¹³C in the p3/2–p1/2 shell model with a contact force

¹³C is modelled as four protons and five neutrons outside an inert ⁴He core, in the finite basis of the orbits 0p3/2 and 0p1/2 at ε = 0 and 3 MeV. They interact only through the contact force −C b³ δ(r₁ − r₂), for oscillator orbitals of length b, with C = 80 MeV for pairs of isospin 0 and 50 MeV for isospin 1. Bound the ground-state energy E, the lowest of 21 levels.

Bounds are rounded outwards (lower ones down, upper ones up). Gaps come from the printed numbers.

Diagonal elements of the interaction V, in MeV:
p3/2–p3/2, J = 0…3: −2.65, −2.54, −0.53, −2.54
p3/2–p1/2, J = 1, 2: −4.23, −2.54 (T = 0) and 0, −1.06 (T = 1)
p1/2–p1/2, J = 0, 1: −1.32, −2.12
Between J = 0 pairs in p3/2, p1/2, V ≈ [−2.65, −1.87; −1.87, −1.32].

Average over all determinants of protons (p3/2)⁴, neutrons (p3/2)⁴ (p1/2)¹. Pair counts times means of the unrounded V, isospin 0 then 1, are 10·(−2.5397) + 18·(−0.8819) for p3/2–p3/2 and 2·(−3.1747) + 6·(−0.6614) for p3/2–p1/2. With Σε = 3, this centroid gives E ≤ −48.58.

H is the sum over 36 pairs of V + (ε₁ + ε₂)/8, whose lowest eigenvalues, with their (J, T), are at least −6.106 (1, 0), −3.748 (0, 1), −2.540 (3, 0) and −2.165 (2, 0). So E ≥ 36·(−6.106) ≥ −219.82. By Sasaki's bound one pair state holds at most (9 − 1)/2 = 4 pairs, so filling the multiplets gives E ≥ 12·(−6.106) + 12·(−3.748) + 12·(−2.540) ≥ −148.73.

Minimizing ⟨H⟩ over two-body density matrices that obey necessary conditions gives a lower bound. Coupled to good angular momentum, the matrix has 15 entries, with ⟨T²⟩ ≥ 3/4. D, Q and G require ⟨O†O⟩ ≥ 0 for O = aa, a†a† and a†a, and T1 and T2 require ⟨O†O + OO†⟩ ≥ 0 for a†a†a† and a†a†a, in blocks labelled by the rank and isospin of O. Where a row's optimum clearly violates a block not yet imposed, one is named.
conditions | blocks, largest size | E ≥ | gap | violated eigenvalue | time
D | 6, 3 | −163.22 | 1773% | G(1, 0): −5.3 | 20 ms
DQ | 12, 3 | −53.92 | 52% | G(1, 0): −0.27 | 20 ms
DG | 14, 4 | −54.26 | 57% | Q(0, 1): −0.11 | 30 ms
DQG | 20, 4 | −51.35 | 11% | T2(3/2, 1/2): −0.083 | 30 ms
+T1 | 27, 5 | −51.35 | 11% | T2(3/2, 1/2): −0.083 | 40 ms
+T2 | 36, 17 | −51.30 | 11% | – | 80 ms
From above, Hartree–Fock (0.1 s) gives −48.63 and diagonalization (21 states, 20 ms) gives −50.62. So −51.30 ≤ E ≤ −50.62 MeV, with the lower bound from the +T2 row, whose own certificate isn't printed. Gaps to that upper bound are shares of 6.35 MeV, the depth of V's lowest eigenvalue.

In the trial state, the DQG certificate's squares make up its gap of 0.73 MeV (G 84%, Q 16%). Of its 8 G blocks, this matters most. Listed, from unrounded values, are the lowest eigenvalue at the DQ optimum, the MeV lost if the block is dropped, its squares' value in the trial state, and the main transitions in its leading square.
block | eigenvalue | loss | value | transitions
(1, 0) | −0.27 | 2.6 | 0.60 | 63% p3/2→p3/2, 25% p1/2→p3/2, 11% p1/2→p1/2

The orbits' occupations (uncertified), and the number of pairs in the fullest J = 0 isotriplet, with I the total spin:
optimum | p3/2 | p1/2 | pairs | ⟨I²⟩
DQ | 6.67 | 2.33 | 2.82 | −3.2
DQG | 6.89 | 2.11 | 2.50 | 0.6
+T1 | 6.89 | 2.11 | 2.50 | 0.6
+T2 | 6.84 | 2.16 | 2.45 | 0.5
Hartree–Fock | 7.53 | 1.47 | 2.67 | 2.8
diagonalization | 7.23 | 1.77 | 2.78 | 0.8
The +T2 optimum is still no state, as an odd number of nucleons has ⟨I²⟩ ≥ 3/4.

Neighbouring nuclei, with the same H, have these two lower bounds and upper bound:
nucleus | DQG | +T2, proton number fixed exactly | E ≤
¹¹C | −39.11 | −36.61 | −35.05
¹²C | −47.40 | −47.11 | −46.94
¹³C | −51.35 | −50.71 | −50.62
For ¹³C itself, fixing the proton number sharpens the result to E ≥ −50.71 MeV. Removing a neutron from ¹³C changes E by 3.51 to 3.77 MeV.